Local energies of the spin-(1, ½) Ising–Heisenberg bond-alternating chain with rhombic anisotropy and a field along x

Each cell n ∈ ℤ has spins aₙ and bₙ of lengths 1 and ½ (ħ = 1), and

H = Σₙ [aᶻₙbᶻₙ − 1.5 bₙ·aₙ₊₁ − 0.5 [(aˣₙ)² − (aʸₙ)² + aˣₙ + bˣₙ]].

Bound the ground-state energy per cell, e, by Barta's inequality with Jastrow functions.

Bounds are rounded outwards (lower ones down, upper ones and ⟨H⟩ up). Gaps come from the printed bounds.

No off-diagonal element in the z basis is positive. The ground state is then nonnegative, so for any ψ > 0, e is an average of the local energy Hψ/ψ per cell over configurations, and at least its minimum. For spins of length s and z component m, put ψ = φ Π √binomial(2s, s + m). A step from m to m ± 1 then contributes s ∓ m in place of a square root. A pattern lists the sites in the order a₁, b₁, a₂, … and repeats. In patterns, +, 0 and − are m = 1, 0 and −1.

For φ = 1 the local energy is −1.5 on +↑, −2.5 on +↓ and −2 on +↑+↓, and a search of all patterns finds nothing lower than −2.5.

For φ = Πₙ u^((aᶻₙ)²), lowering bᶻₙ and raising aᶻₙ₊₁ multiplies φ by u^(2aᶻₙ₊₁ + 1); lowering aᶻₙ twice, by 1; lowering aᶻₙ, by u^(−2aᶻₙ + 1); lowering bᶻₙ, by 1 (with the values before the move).

pattern | local energy | at u = 8/5
+↑ | −1 − 0.5u⁻¹ | −1.3125
+↓ | −0.5 − 2u⁻¹ | −1.7500
0↑ | −0.25 − 1.25u | −2.2500
+↑+↓ | −0.75 − 1.25u⁻¹ | −1.5313
+↓0↑ | −1.125 − 0.25u⁻¹ − 0.625u | −2.2813
+↓−↑ | −2 − 0.5u⁻¹ | −2.3125

Each piece of the local energy depends on at most two consecutive spins, so a configuration is a path through overlapping words, and the lowest is a cycle. The table shows a few, including the lowest from a search of them all, the pattern +↓−↑, so e ≥ −2.3125.

For φ = Πₙ u^((aᶻₙ)²) v^(2 aᶻₙbᶻₙ) w^(2 bᶻₙaᶻₙ₊₁), lowering bᶻₙ and raising aᶻₙ₊₁ multiplies φ by u^(2aᶻₙ₊₁ + 1) v^(−2aᶻₙ + 2bᶻₙ₊₁) w^(−2aᶻₙ₊₁ − 1); lowering aᶻₙ twice, by v^(−4bᶻₙ) w^(−4bᶻₙ₋₁); lowering aᶻₙ, by u^(−2aᶻₙ + 1) v^(−2bᶻₙ) w^(−2bᶻₙ₋₁); lowering bᶻₙ, by v^(−2aᶻₙ) w^(−2aᶻₙ₊₁).

pattern | local energy | at u = 10/7, v = 12/13, w = 7/6
+↑ | −0.25 − 0.5u⁻¹v⁻¹w⁻¹ − 0.75v⁻²w⁻² | −1.2217
+↓ | 0.25 − 0.5u⁻¹vw − 1.5u⁻¹v³w − 0.75v²w² | −1.9602
0↑ | −0.25 − 0.25(uv⁻¹w⁻¹ + uvw) − 0.75uvw⁻¹ | −1.8140
+↑+↓ | −0.25(u⁻¹v⁻¹w + u⁻¹vw⁻¹ + v⁻²w² + v²w⁻²) − 0.75u⁻¹vw − 0.125(v⁻²w⁻² + v²w²) | −1.7336
+↑−↓ | 1.25 − 1.5u⁻¹v⁻³w − 0.5u⁻¹v⁻¹w − 0.75v⁻²w² | −1.9479
+↓−↑ | −1.25 − 0.5u⁻¹vw⁻¹ − 0.75v²w⁻² | −1.99643
0↑0↓ | −0.25 − 0.75uv⁻¹w⁻¹ − 0.25(uv⁻¹w + uvw⁻¹) | −1.9789
+↓0↑−↑0↓ | 0.125 − u⁻¹vw − 0.125(w² + v² + uv⁻¹w) − 0.25v²w² − 0.5uvw⁻¹ | −1.9863

With words of four spins, the search finds no cycle below the pattern +↓−↑, so e ≥ −1.9965.

A matrix-product state of bond dimension 16 gives e ≤ −1.8315. Each row below optimizes one factor for every product of z components of its type and of even degree. Distances count places in the order above. The factors printed above were simplified, so a row of the same type can do better. A gap is the distance to −1.8315 as a fraction of |e| ≈ 1.8315.

products | factors | e ≥ | gap | some lowest patterns | ⟨H⟩ in ψ | time
one site | 1 | −2.305 | 26% | 0↓, +↓−↑ | −1.725 | 0.01 s
pairs, distance ≤ 1 | 3 | −1.986 | 8.4% | +↑−↓, +↓−↑, 0↑0↓ | −1.804 | 0.01 s
pairs, distance ≤ 2 | 5 | −1.909 | 4.2% | −↑, +↓−↑, +↑0↓0↓+↓ | −1.8272 | 0.03 s
pairs, distance ≤ 3 | 7 | −1.869 | 2.0% | 0↑, 0↓, −↑ | −1.83082 | 0.04 s
pairs, distance ≤ 4 | 9 | −1.867 | 1.9% | 0↑, 0↓, +↓−↑ | −1.83096 | 0.2 s
degree ≤ 4, distance ≤ 2 | 9 | −1.889 | 3.1% | +↓−↑, 0↑0↓, +↑−↓0↑ | −1.8276 | 0.04 s
degree ≤ 4, distance ≤ 3 | 19 | −1.845 | 0.74% | +↑, −↑, +↑+↓ | −1.83121 | 0.2 s

So local energies and that state give −1.845 ≤ e ≤ −1.8315. The lower bound comes from the optimized factors of the row “degree ≤ 4, distance ≤ 3”, by a separate certificate that is not printed. For comparison, locally translation-invariant density matrices on five spins give e ≥ −1.8365 (0.06 s), a gap of 0.0050, which is 2.7 times narrower than the 0.0135 of local energies. Altogether, with those density matrices, −1.8365 ≤ e ≤ −1.8315.